Order of two Bloch levels at Y in an orthorhombic lattice with space group Pmn2₁

A particle in the infinite continuum has H = −∇² + V, with

V = 0.2 C₁ − 0.1 C₂ − 0.2 C₃ − 0.2 C₄
C₁ = cos x cos z
C₂ = cos y
C₃ = sin y sin z
C₄ = sin 2z

The coordinates are the phases bᵢ·r of the cell's reciprocal basis, so ∇² = ∂x² + 1.5∂y² + 0.5∂z², with energies in units of ħ²b₁²/2m. Reciprocal vectors G = (h, j, l) have integer entries, and |G|² = h² + 1.5j² + 0.5l².

At Bloch vector k = (0, 1/2, 0), sector A is even under (x, y, z) → (−x, y, z), and odd under (−x + π, −y, z + π). Sector B is even under (−x, y, z) and (x + π, −y, z + π). Bound their lowest levels, E_A and E_B, and Δ = E_B − E_A.

Bounds are rounded outwards (lower ones down, upper ones up). Percentages and bounds on Δ come from the printed numbers.

Term by term V ≥ −(0.2×1 + 0.1×1 + 0.2×1 + 0.2×1) = −0.7, and subdividing the cell proves V ≥ v = −0.516.

Sector A has symmetrized waves of kinetic energy 0.375, 0.875, 0.875, …, of which eleven are needed.

function | kinetic energy t | mean square
f₁ = sin(y/2) | 0.375 | 1/2
f₂ = cos(y/2) cos z | 0.875 | 1/4
f₃ = cos(y/2) sin z | 0.875 | 1/4
f₄ = cos x sin(y/2) cos z | 1.875 | 1/8
f₅ = sin(y/2) sin 2z | 2.375 | 1/4
f₆ = sin(y/2) cos 2z | 2.375 | 1/4
f₇ = cos x cos(y/2) sin 2z | 3.375 | 1/8
f₈ = sin(3y/2) | 3.375 | 1/2
f₉ = cos(3y/2) sin z | 3.875 | 1/4
f₁₀ = cos(y/2) cos 3z | 4.875 | 1/4
f₁₁ = sin(3y/2) cos 2z | 5.375 | 1/4

C₁f₁ = f₄
C₂f₁ = −(1/2) f₁ + (1/2) f₈
C₃f₁ = (1/2) f₃ − (1/2) f₉
C₄f₁ = f₅
Vf₁ = 0.05 f₁ − 0.1 f₃ + 0.2 f₄ − 0.2 f₅ − 0.05 f₈ + 0.1 f₉
C₁f₃ = (1/2) f₇
C₂f₃ = (1/2) f₃ + (1/2) f₉
C₃f₃ = (1/4) f₁ − (1/4) f₆ + (1/4) f₈ − (1/4) f₁₁
C₄f₃ = (1/2) f₂ − (1/2) f₁₀
Vf₃ = −0.05 f₁ − 0.1 f₂ − 0.05 f₃ + 0.05 f₆ + 0.1 f₇ − 0.05 f₈ − 0.05 f₉ + 0.1 f₁₀ + 0.05 f₁₁

So f₁ has energy θ = 0.375 + 0.05 = 0.425, and squared couplings (after normalization) w₃ = 0.1²/2 = 0.005, w₄ = 0.2²/4 = 0.01, w₅ = 0.2²/2 = 0.02, w₈ = 0.05² = 0.0025 and w₉ = 0.1²/2 = 0.005. Orthogonal to f₁ and f₃, H ≥ t + v ≥ 0.875 − 0.516 = 0.359. So E = 0.334 is a lower bound if the Schur complement of H − E on f₁ and f₃ is nonnegative. Each other function lowers that by at most the product of its couplings over t + v − E, which leaves 1/2 × [[a, b], [b, c]], with
a = 0.091 − 0.01/1.025 − 0.02/1.525 − 0.0025/2.525 − 0.005/3.025 ≥ 0.0654
c = 0.2455 − 0.005/0.025 − 0.00125/1.525 − 0.005/2.525 − 0.00125/3.025 − 0.005/4.025 − 0.00125/4.525 ≥ 0.0407
|b| = |−0.05 − 0.0025/2.525 + 0.0025/3.025| ≤ 0.0502
As a > 0 and ac ≥ b², E_A ≥ 0.334. From above, f₁ + u f₃ has energy (0.425 − 0.1 u + 0.4125 u²)/(1 + 0.5 u²), and u = 0.24 gives E_A ≤ 0.413.

Sector B starts at t = 0.375, 0.875, 0.875, …, of which eleven are needed.

function | t | mean square
g₁ = cos(y/2) | 0.375 | 1/2
g₂ = sin(y/2) sin z | 0.875 | 1/4
g₃ = sin(y/2) cos z | 0.875 | 1/4
g₄ = cos x cos(y/2) cos z | 1.875 | 1/8
g₅ = cos(y/2) cos 2z | 2.375 | 1/4
g₆ = cos(y/2) sin 2z | 2.375 | 1/4
g₇ = cos x sin(y/2) sin 2z | 3.375 | 1/8
g₈ = cos(3y/2) | 3.375 | 1/2
g₉ = sin(3y/2) sin z | 3.875 | 1/4
g₁₀ = sin(y/2) cos 3z | 4.875 | 1/4
g₁₁ = cos(3y/2) cos 2z | 5.375 | 1/4

C₁g₁ = g₄
C₂g₁ = (1/2) g₁ + (1/2) g₈
C₃g₁ = (1/2) g₂ + (1/2) g₉
C₄g₁ = g₆
Vg₁ = −0.05 g₁ − 0.1 g₂ + 0.2 g₄ − 0.2 g₆ − 0.05 g₈ − 0.1 g₉
C₁g₂ = (1/2) g₇
C₂g₂ = −(1/2) g₂ + (1/2) g₉
C₃g₂ = (1/4) g₁ − (1/4) g₅ − (1/4) g₈ + (1/4) g₁₁
C₄g₂ = (1/2) g₃ − (1/2) g₁₀
Vg₂ = −0.05 g₁ + 0.05 g₂ − 0.1 g₃ + 0.05 g₅ + 0.1 g₇ + 0.05 g₈ − 0.05 g₉ + 0.1 g₁₀ − 0.05 g₁₁

Here θ = 0.375 − 0.05 = 0.325, and w₂ = 0.1²/2 = 0.005, w₄ = 0.2²/4 = 0.01, w₆ = 0.2²/2 = 0.02, w₈ = 0.05² = 0.0025 and w₉ = 0.1²/2 = 0.005. Keeping g₁ and g₂, with E = 0.2899 below 0.875 − 0.516:
a = 0.0351 − 0.01/1.0691 − 0.02/1.5691 − 0.0025/2.5691 − 0.005/3.0691 ≥ 0.01039
c = 0.31755 − 0.005/0.0691 − 0.00125/1.5691 − 0.005/2.5691 − 0.00125/3.0691 − 0.005/4.0691 − 0.00125/4.5691 ≥ 0.24053
|b| = |−0.05 + 0.0025/2.5691 − 0.0025/3.0691| ≤ 0.04985
As a > 0 and ac ≥ b², E_B ≥ 0.2899. From above, g₁ + u g₂ has energy (0.325 − 0.1 u + 0.4625 u²)/(1 + 0.5 u²), and u = 0.16 gives E_B ≤ 0.3168.

So far −0.1231 ≤ Δ ≤ −0.0172, which already puts B lower. Now let P project on a sector's n functions of least kinetic energy, listed above or not. Ritz's upper bound ignores the rest. Schur's lower bound keeps the couplings to them, but lowers V to −0.516 among them. Aronszajn's lowers W = V + 0.516 ≥ 0 to WP(PWP)⁻¹PW, and also bounds the second level, which Temple's inequality needs.

sector | n | Ritz (upper) | Schur | Aronszajn | Temple | (upper − best lower)/splitting | time
A | 1 | 0.43 | 0.30 | 0.31 | no bound | 126% | 3 ms
A | 3 | 0.413 | 0.385 | 0.386 | 0.278 | 28% | 3 ms
A | 8 | 0.3959 | 0.3927 | 0.3928 | 0.3691 | 3.2% | 3 ms
A | 21 | 0.393311 | 0.393231 | 0.393232 | 0.392056 | 0.083% | 4 ms
A | 50 | 0.39323890 | 0.39323877 | 0.39323877 | 0.39323463 | 0.00014% | 8 ms
B | 1 | 0.325 | 0.253 | 0.260 | −0.926 | 68% | 4 ms
B | 3 | 0.317 | 0.291 | 0.293 | 0.232 | 25% | 4 ms
B | 8 | 0.3002 | 0.2973 | 0.2974 | 0.2842 | 2.9% | 4 ms
B | 21 | 0.297832 | 0.297776 | 0.297777 | 0.297232 | 0.058% | 5 ms
B | 50 | 0.29778078 | 0.29778062 | 0.29778062 | 0.29777746 | 0.00017% | 7 ms

Hence −0.09545828 ≤ Δ ≤ −0.09545799, and B is lower. Among all the levels at this k (uncertified), E_A is band 2 and E_B is band 1.

First-order perturbation theory gives Δ = −0.1. Second order gives 0.425 − 0.005/0.5 − 0.01/1.5 − 0.02/2 − 0.0025/3 − 0.005/3.5 ≈ 0.3961 for A, which is provably too high, by about 3.0% of |Δ|. For B it gives 0.325 − 0.005/0.5 − 0.01/1.5 − 0.02/2 − 0.0025/3 − 0.005/3.5 ≈ 0.2961, which is provably too low, by about 1.8% of |Δ|.

Against E_B ≈ 0.297781, at n = 8 the Ritz value, 0.300107, is 0.002326 too high and the Schur bound, 0.297393, is 0.000388 too low. The omitted part of the state has mean kinetic energy 3.8 and mean potential −0.03 (uncertified), where the bound assumes −0.516. Giving every omitted function the least of their kinetic energies, 3.375, makes the Schur bound 0.296935, which multiplies its error by 2.2. Using the floor −0.7 instead makes the Schur bound 0.297212, which multiplies its error by 1.5.